Confining the equilibrium size of ¹Ag in two electrons on four charges 1/3 (trans chain)

Two electrons move in the continuum around fixed point charges: X(1), X(2), X(3) and X(4) form a chain with bonds R, bond angles of 120° and a dihedral angle of 180°. In atomic units Ĥ = h₁ + h₂ + 1/r₁₂ + C/R, with h = −∇²/2 − (1/3)/r_X(1) − (1/3)/r_X(2) − (1/3)/r_X(3) − (1/3)/r_X(4). Here C/R is the centres' exact repulsion, so C is 3·(1/9)/1 + 2·(1/9)/1.732 + (1/9)/2.646 ≈ 0.504. The point group is C2h, with X(1) at (1.00, 0.87, 0)R, X(2) at (0.50, 0, 0)R, X(3) at (−0.50, 0, 0)R and X(4) at (−1.00, −0.87, 0)R. E(R) is the lowest level in ¹Ag (totally symmetric). Where is its minimum, with the shape held fixed?

Bounds are rounded outwards (lower ones down, upper ones up), C is rounded down in the bound for small R, and each chord's constant term comes from its rounded slope. Gaps and percentages come from the printed numbers, and the gaps are rounded up.

At each size, h is replaced by certified lower bounds on its levels, and 1/r₁₂ by the smaller (Q r₁₂ Q)⁻¹ on a set Q of orbital pairs. That is Bazley's lower bound on E, and it also gives a ρ below the next level. A normalized ψ of K correlated Gaussians gives the upper bound λ, with residual r = (Ĥ − λ)ψ. For a shift c that makes Ĥ + c positive, (Ĥ − E)(Ĥ − ρ)/(Ĥ + c) ≥ 0. This weighted form of Temple's inequality puts E within the gap μ(ρ + c)/(ρ − λ) of λ, for a certified μ ≥ ⟨r|(Ĥ + c)⁻¹|r⟩, rounded up far enough to cover the rounding of λ. An uncertified scan with a small basis locates the well and guides the choice of sizes. At R = 1.83, where ρ = −0.207 and c = 1.025:

K | λ | weighted gap
8 | −0.2761 | 0.00324·0.818/0.0691 ≤ 0.0384
16 | −0.27722 | 0.000617·0.818/0.07022 ≤ 0.00719
32 | −0.27742 | 0.000118·0.818/0.07042 ≤ 0.00138
64 | −0.277467 | 1.54×10⁻⁵·0.818/0.070467 ≤ 0.000179
128 | −0.2774727 | 1.88×10⁻⁶·0.818/0.0704727 ≤ 0.0000219
256 | −0.27747332 | 2.54×10⁻⁷·0.818/0.07047332 ≤ 0.00000295

The well's lowest upper bound is U = −0.27747332, at R = 1.83. Other sizes, each with its own c, can do with fewer Gaussians where they lie well above that:

R | Bazley | ρ | K | λ | weighted gap | best lower bound L | seconds
0.8 | −0.1641 | −0.048 | 8 | −0.1542 | 0.00288·1.473/0.1062 ≤ 0.0400 | −0.1641 | 10
1.4 | −0.2740 | −0.186 | 64 | −0.268307 | 1.18×10⁻⁵·1.105/0.082307 ≤ 0.000159 | −0.268466 | 17
1.69 | −0.2816 | −0.202 | 128 | −0.2767861 | 1.65×10⁻⁶·0.86/0.0747861 ≤ 0.0000190 | −0.2768051 | 35
1.785 | −0.2818 | −0.205 | 256 | −0.27741879 | 2.43×10⁻⁷·0.813/0.07241879 ≤ 0.00000273 | −0.27742152 | 92
1.812 | −0.2820 | −0.207 | 256 | −0.27746841 | 2.36×10⁻⁷·0.816/0.07046841 ≤ 0.00000274 | −0.27747115 | 89
1.83 | −0.2816 | −0.207 | 256 | −0.27747332 | 2.54×10⁻⁷·0.818/0.07047332 ≤ 0.00000295 | −0.27747627 | 92
1.839 | −0.2817 | −0.208 | 256 | −0.27746773 | 2.42×10⁻⁷·0.799/0.06946773 ≤ 0.00000279 | −0.27747052 | 81
1.87 | −0.2815 | −0.208 | 256 | −0.27740939 | 2.68×10⁻⁷·0.803/0.06940939 ≤ 0.00000311 | −0.27741250 | 75
2 | −0.2803 | −0.210 | 128 | −0.2765950 | 1.79×10⁻⁶·0.759/0.0665950 ≤ 0.0000205 | −0.2766155 | 30
2.5 | −0.2712 | −0.210 | 64 | −0.268455 | 1.82×10⁻⁵·0.669/0.058455 ≤ 0.000209 | −0.268664 | 18
5 | −0.2191 | −0.203 | 8 | −0.2169 | 0.00313·0.367/0.0139 ≤ 0.0827 | −0.2191 | 49
11 | −0.1612 | −0.144 | 8 | −0.1592 | 0.00221·0.341/0.0152 ≤ 0.0496 | −0.1612 | 50
23 | −0.1306 | −0.131 | 8 | −0.1295 | no bound | −0.1306 | 50

Scaling lengths by R turns R²Ĥ into a kinetic energy plus R times a fixed potential, so R²E is concave and lies above its chords. Between sizes a and b, R²(E − U) is therefore at least its own chord less |U|(R − a)(b − R). Give each size with L > U the reach w = R√((L − U)/|U|), rounded down. By Cauchy–Schwarz, E stays above U between two sizes whose reaches add up to more than the step between them:

R | L − U | w | w + next w, against the step
0.8 | 0.11337332 | 0.511 | 0.763 > 0.6
1.4 | 0.00900732 | 0.252 | 0.3349 > 0.29
1.69 | 0.00066822 | 0.0829 | 0.1072 > 0.095
1.785 | 0.00005180 | 0.0243 | 0.02936 > 0.027
1.812 | 0.00000217 | 0.00506 | —
1.83 | −0.00000295 | no reach | —
1.839 | 0.00000280 | 0.00584 | 0.03344 > 0.031
1.87 | 0.00006082 | 0.0276 | 0.1386 > 0.13
2 | 0.00085782 | 0.111 | 0.556 > 0.5
2.5 | 0.00880932 | 0.445 | 2.735 > 2.5
5 | 0.05837332 | 2.29 | 9.41 > 6
11 | 0.11627332 | 7.12 | 23.82 > 12
23 | 0.14687332 | 16.7 | —

For small R, uniting the centres and dropping the electrons' repulsion (1s², charge 4/3) gives E ≥ −16/9 + 0.5036/R, which is at least −0.10 up to R = 0.3. Its reach there is 0.239, and 0.75 > 0.5 joins it to R = 0.8. For large R, the lowest level of h is above −0.0933 at R = 23 and never falls on stretching (Lieb and Simon), so from there on E ≥ −0.1866 > U. Over all R, then, E is lowest between R = 1.812 and 1.839 (±0.74%). The chords there, rounded down to R²E ≥ 0.92180931 − 1.01150251R and 0.92985629 − 1.01589977R, keep E above −0.2774808 and −0.2774764, so that minimum is in [−0.2774808, −0.27747332]. The minimum is between 0.16636220 and 0.1663697 below separated centres with one 1s electron on a charge 1/3 and one 1s electron on another charge 1/3 (−1/18 − 1/18 = −1/9), a depth known to ±0.0023%. Other ways of breaking up, or of changing shape, may lie lower. Bazley's bounds alone first exceed U at R = 1.4 and 2.5, going outwards.